Frustrating spins 1 on a square pyramid

All 5 sites have spin s = 1. H = Σ J Sᵢ·Sⱼ over 8 bonds:
J = 1 on 1–4, 2–3, 3–5, 4–5
J = x on 1–2, 1–5, 2–5, 3–4
As x rises from 0, bound the first point x* at which the ground state's total spin changes.

Bounds are rounded outwards (lower ones down, upper ones up), and the intercepts and slopes of the states' lines are rounded up. Percentages come from the printed bounds.

Write H = A + xB. For x ≤ 0, Lieb–Mattis applies to the sublattices {1,2,5} and {3,4}, of spins 3×1 = 3 and 2×1 = 2, so S = 1. Let E be the lowest energy with S = 1, and F that of the other 5 sectors. Certified diagonalization (<0.1 s) gives, at x = 0:
S | multiplets | energy ≥ | slope ⟨B⟩ ≤
0 | 6 | −5.284 | 0.048
1 | 15 | −5.831 | 3.242
2 | 15 | −4.406 | 3.473
3 | 10 | −2.375 | 3.484
4 | 4 | 0.381 | 3.619
The one sector left out has energy ≥ 3.999.

Split B into solvable pieces, with S(…) summing spins:
  0.5 S(1,2,5)² ≥ 0
  S₃·S₄ ≥ −1×(1 + 1) = −2
Subtract the squares' s(s+1) terms, 1.5×2 = 3. So B ≥ −2 − 3 = −5. By Weyl, F ≥ −5.284 − 5x while E's state at x = 0 gives E ≤ −5.83 + 3.242x, so x* ≥ 0.546/8.242 ≥ 0.0662.

E and F are concave, so they lie above their chords and below their states' lines ⟨A⟩ + x⟨B⟩. The spin holds while one of E's lines is under F's chords, and has changed once one of F's lines is under E's chords. A coarse scan first finds the spin changed at x = 0.5, so start there.
x = 0.5: E ≥ −4.924 with line −4.618 − 0.61x, and F ≥ −5.637 (S = 0) with line −4.78 − 1.712x.
  −5.83 + 3.242x minus F's chord is −0.546 at 0 and 1.428 at 0.5, so x* ≥ 0.5×0.546/1.974 ≥ 0.13.
  −4.78 − 1.712x minus E's chord is 1.051 at 0 and −0.712 at 0.5, so x* ≤ 0.5×1.051/1.763 ≤ 0.30.
x = 0.2: E ≥ −5.247 with line −5.74 + 2.471x, and F ≥ −5.322 (S = 0) with line −5.227 − 0.467x.
  −5.74 + 2.471x minus F's chord is −0.456 at 0 and 0.0762 at 0.2, so x* ≥ 0.2×0.456/0.5322 ≥ 0.1713.
  −5.227 − 0.467x minus E's chord is 0.604 at 0 and −0.0734 at 0.2, so x* ≤ 0.2×0.604/0.6774 ≤ 0.1784.
x = 0.175: E ≥ −5.3102 with line −5.7674 + 2.6132x, and F ≥ −5.3108 (S = 0) with line −5.2426 − 0.3888x.
  −5.7674 + 2.6132x minus F's chord is −0.4834 at 0 and 0.00071 at 0.175, so x* ≥ 0.175×0.4834/0.48411 ≥ 0.1747.
  −5.2426 − 0.3888x minus E's chord is 0.5884 at 0 and −0.00044 at 0.175, so x* ≤ 0.175×0.5884/0.58884 ≤ 0.1749.

So 0.1747 ≤ x* ≤ 0.1749. The width is 0.11% of the lower end, and Weyl's bound reached 38% of that end. To first order in x, S = 0 would cross at (−5.284 + 5.831)/(3.242 − 0.048) ≈ 0.171. Classical spins start to cant near 0.140. Further diagonalization finds a ground state with S = 0 at x = 0.176, 0.5, 1, 1.5, 2, 3, 5 and 10.